Three spin-½ fermions in a double well, in one dimension

Three spin-½ fermions (ħ = m = 1) move in the continuum on the whole line, in the potential v(x) = −5 exp(−(x + 1.5)²) − 5 exp(−(x − 1.5)²). They have the Gaussian repulsion w(r) = 2 exp(−4r²). E is the lowest doublet, and E′ the lowest quartet.

Bounds, including those on v and orbital energies, are rounded outwards (lower ones down, upper ones up). Gaps come from the printed numbers.

Cutting the line at ±7 with Neumann conditions can only lower E, and v ≥ −0.001 outside. With one, two or three particles out there, their repulsion dropped and the rest bounded as below, the energy is at least −7.235 − 0.001 = −7.236, −3.638 − 2 × 0.001 = −3.640 or −3 × 0.001 = −0.003. So a lower bound for |x| < 7 holds on the whole line, up to −7.236.

Inside the cuts, orbitals 1 to 7 have energies of at least −3.638, −3.597, −1.501, −1.111, −0.092, 0.046, 0.122. Dropping w gives E ≥ −2 × 3.638 − 3.597 = −10.873.

A preliminary trial state gives E ≤ −9.98. Bazley's inequality w ≥ P[P(w + c)⁻¹P]⁻¹P − c holds for any projection P and shift c > 0. If P keeps the orbital products with energy under the cutoff −9.98 + 3c, all others stay at or above −9.98, and a finite matrix gives the bound. Projected singly, the pairs in the orbitals (1,1,2), even or odd under exchange, would trade means for harmonic means:
pair | number | ⟨w⟩ | 1/⟨1/(w + 0.3)⟩ − 0.3
(1,1) even | 1 | 0.471 | 0.129
(1,2) odd | 1.5 | 0.48117 − 0.48054 ≈ 0.00063 | 0.00029
(1,2) even | 0.5 | 0.48117 + 0.48054 ≈ 0.96171 | 0.47194
First order is about −10.873 + 0.471 + 1.5 × 0.00063 + 0.5 × 0.96171 ≈ −9.920. The cutoff −9.08 keeps two doublets and gives −10.402. The best trial state's main configurations in the first eight orbitals have these uncertified weights.
orbitals | energy | in that matrix's lowest state | in the best trial state (hard-wall orbitals)
(1,1,2) | −2 × 3.638 − 3.597 = −10.873 | 1.0000 | 0.9788
(1,2,5) | −3.638 − 3.597 − 0.092 = −7.327 | left out | 0.0073
(1,3,4) | −3.638 − 1.501 − 1.111 = −6.250 | left out | 0.0025
(1,2,3) | −3.638 − 3.597 − 1.501 = −8.736 | left out | 0.0017
(2,3,3) | −3.597 − 2 × 1.501 = −6.599 | left out | 0.0017
(1,2,7) | −3.638 − 3.597 + 0.122 = −7.113 | left out | 0.0017
(2,4,4) | −3.597 − 2 × 1.111 = −5.819 | left out | 0.0013
all others | – | under 0.0005 | 0.0050

Rayleigh–Ritz with walls at ±7 gives upper bounds, and gaps are relative to w's effect, 0.868.
c | cutoff | Neumann states | lower | upper | gap | time
0.3 | −9.08 | 2 | −10.41 | −9.91 | 58% | 30 ms
0.5 | −8.48 | 6 | −10.32 | −9.92 | 46% | 30 ms
1 | −6.98 | 22 | −10.19 | −9.94 | 29% | 30 ms
2 | −3.98 | 103 | −10.064 | −9.988 | 8.8% | 80 ms
3 | −0.98 | 331 | −10.033 | −9.998 | 4.0% | 0.17 s
5 | 5.02 | 1312 | −10.0137 | −10.0048 | 1.0% | 1.5 s
So −10.0137 ≤ E ≤ −10.0048. Removing particles in turn (the least spin is lowest, by Lieb–Mattis) leaves two particles in [−7.23478, −7.23477], costing 2.77002 to 2.77893, then one particle in [−3.63703, −3.63702], costing 3.59774 to 3.59776.

The same method encloses the other state.
state | bound without w (inside the cuts) | main orbitals and weight | lower | upper | minus E
lowest quartet | −8.736 | (1,2,3), over 99% | −8.5658 | −8.5635 | [1.4390, 1.4502]

Other repulsions give:
w | E | E′ − E
0.2 exp(−4r²) | [−10.77615, −10.77553] | [2.05979, 2.06049]
0.5 exp(−4r²) | [−10.6400, −10.6364] | [1.94717, 1.95122]
exp(−4r²) | [−10.425, −10.412] | [1.7651, 1.7798]
3 exp(−4r²) | [−9.690, −9.633] | [1.122, 1.209]